Counting the levels of the soft-core Coulomb potential

In the continuum in three dimensions, H = −½∇² + V(r) in atomic units, with V(r) = −1/√(r² + 0.25). For E = −0.01, −0.02 and −0.04, limit the number N(ℓ) of levels below E with angular momentum ℓ, and the total Σ(2ℓ + 1)N(ℓ).

Limits and their constants are rounded outwards to the digits shown (lower ones down, upper ones up), before being turned into whole counts. The tables' limits and the percentages come from the printed numbers.

In t = ln r, N(ℓ) counts the levels of −d²/dt² − q below −λ², where λ = ℓ + ½ and q = r²(E − V)/0.5. At E = −0.01, q = 2r²/√(0.25 + r²) − 0.02r², which peaks at r ≈ 50 and vanishes at 100. As q ≤ 50 ≤ 7.5², only ℓ ≤ 6 can count (Hardy). Each nodal interval needs its own share of ∫q₊^p dt, where q₊ = max(q, 0) (Bargmann for p = 1, otherwise Glaser–Martin–Grosse–Thirring):
∫q₊ dt ≈ 99.003, times 1/2, gives N ≤ 49.51/λ
∫q₊² dt ≈ 3329.0, times 3/16, gives N ≤ 624.2/λ³
∫q₊⁴ dt ≈ 5710300, times 945/8192, gives N ≤ 658800/λ⁷
∫√q₊ dt ≈ 21.014, times 2/π, gives N ≤ 13.38, as V is monotonic (Calogero–Cohn)
Solvable wells in t, with y ∝ r^b, give both limits. Morse's c + A(2y − y²) has ⌈(√A − √(λ² − c))/|b| − ½⌉ levels. A negative count means none. Interval arithmetic proves:
(a) Aimed at ℓ = 0, y = r/50 allows q ≥ −0.31 + 50(2y − y²), so N ≥ ⌈6.571 − √(λ² + 0.31)⌉.
(b) Aimed at ℓ = 0, y = r/50 allows q ≤ 50(2y − y²), so N ≤ ⌈6.572 − λ⌉.
The table has the three integral limits that depend on λ, which are to be rounded down, and the lettered ones, which are to be rounded up. Then come the range that all the limits prove, Calogero and Cohn's included, and the true N from a validated node count.
ℓ | p=1 | p=2 | p=4 | (a) | (b) | proved | N
0 | 99.1 | 5000 | 84400000 | 5.82 | 6.08 | 6–7 | 6
1 | 33.1 | 185 | 38600 | 4.97 | 5.08 | 5–6 | 6
2 | 19.9 | 39.95 | 1080 | 4.009 | 4.08 | 5 | 5
3 | 14.2 | 14.6 | 103 | 3.02 | 3.08 | 4 | 4
4 | 11.1 | 6.85 | 17.7 | 2.03 | 2.08 | 3 | 3
5 | 9.01 | 3.76 | 4.33 | 1.04 | 1.08 | 2 | 2
6 | 7.62 | 2.28 | 1.35 | 0.04 | 0.08 | 1 | 1
The total, 139, is bracketed by 6 + 15 + 25 + 28 + 27 + 22 + 13 = 136 and 7 + 18 + 25 + 28 + 27 + 22 + 13 = 140. For ℓ ≤ 6, Bargmann alone allows 680, and all the integrals 308. Numerically, as λ rises from ½, N drops at λ ≈ 1.54, 2.56, 3.57, 4.57, 5.57 and 6.57. These have Σλ ≈ 24.38 and Σλ³ ≈ 617.8, which are 49% and 99% of their Lieb–Thirring limits, 49.51 and 624.2.

At E = −0.02, q = 2r²/√(0.25 + r²) − 0.04r², which peaks at r ≈ 25 and vanishes at 50.0. As q ≤ 25 ≤ 5.5², only ℓ ≤ 4 can count. The integrals are about 49.005, 829.71, 356150 and 14.505, so N ≤ 24.51/λ, 155.6/λ³, 41090/λ⁷ and 9.24.
(a) Aimed at ℓ = 0, y = r/25 allows q ≥ −0.31 + 25(2y − y²), so N ≥ ⌈4.500 − √(λ² + 0.31)⌉.
(b) Aimed at ℓ = 0, y = r/25 allows q ≤ 25(2y − y²), so N ≤ ⌈4.500 − λ⌉.
ℓ | p=1 | p=2 | p=4 | (a) | (b) | proved | N
0 | 49.1 | 1250 | 5260000 | 3.75 | 4.00 | 4 | 4
1 | 16.4 | 46.2 | 2410 | 2.90 | 3.00 | 3 | 3
2 | 9.81 | 9.96 | 67.4 | 1.93 | 2.00 | 2 | 2
3 | 7.01 | 3.63 | 6.39 | 0.95 | 1.00 | 1 | 1
4 | 5.45 | 1.71 | 1.10 | −0.04 | 0.00 | 0 | 0
The total is exactly 4 + 9 + 10 + 7 = 30.

At E = −0.04, q = 2r²/√(0.25 + r²) − 0.08r², which peaks at r ≈ 13 and vanishes at 25.0. As q ≤ 12.49 ≤ 4.5², only ℓ ≤ 3 can count. The integrals are about 24.010, 205.39, 22078 and 9.9004, so N ≤ 12.01/λ, 38.52/λ³, 2547/λ⁷ and 6.31.
(a) Aimed at ℓ = 0, y = r/12 allows q ≥ −0.3 + 12(2y − y²), so N ≥ ⌈2.964 − √(λ² + 0.3)⌉.
(b) Aimed at ℓ = 0, y = r/13 allows q ≤ 13(2y − y²), so N ≤ ⌈3.106 − λ⌉.
ℓ | p=1 | p=2 | p=4 | (a) | (b) | proved | N
0 | 24.1 | 309 | 327000 | 2.22 | 2.61 | 3 | 3
1 | 8.01 | 11.5 | 150 | 1.36 | 1.61 | 2 | 2
2 | 4.81 | 2.47 | 4.18 | 0.40 | 0.61 | 1 | 1
3 | 3.44 | 0.90 | 0.40 | −0.58 | −0.39 | 0 | 0
The total is exactly 3 + 6 + 5 = 14.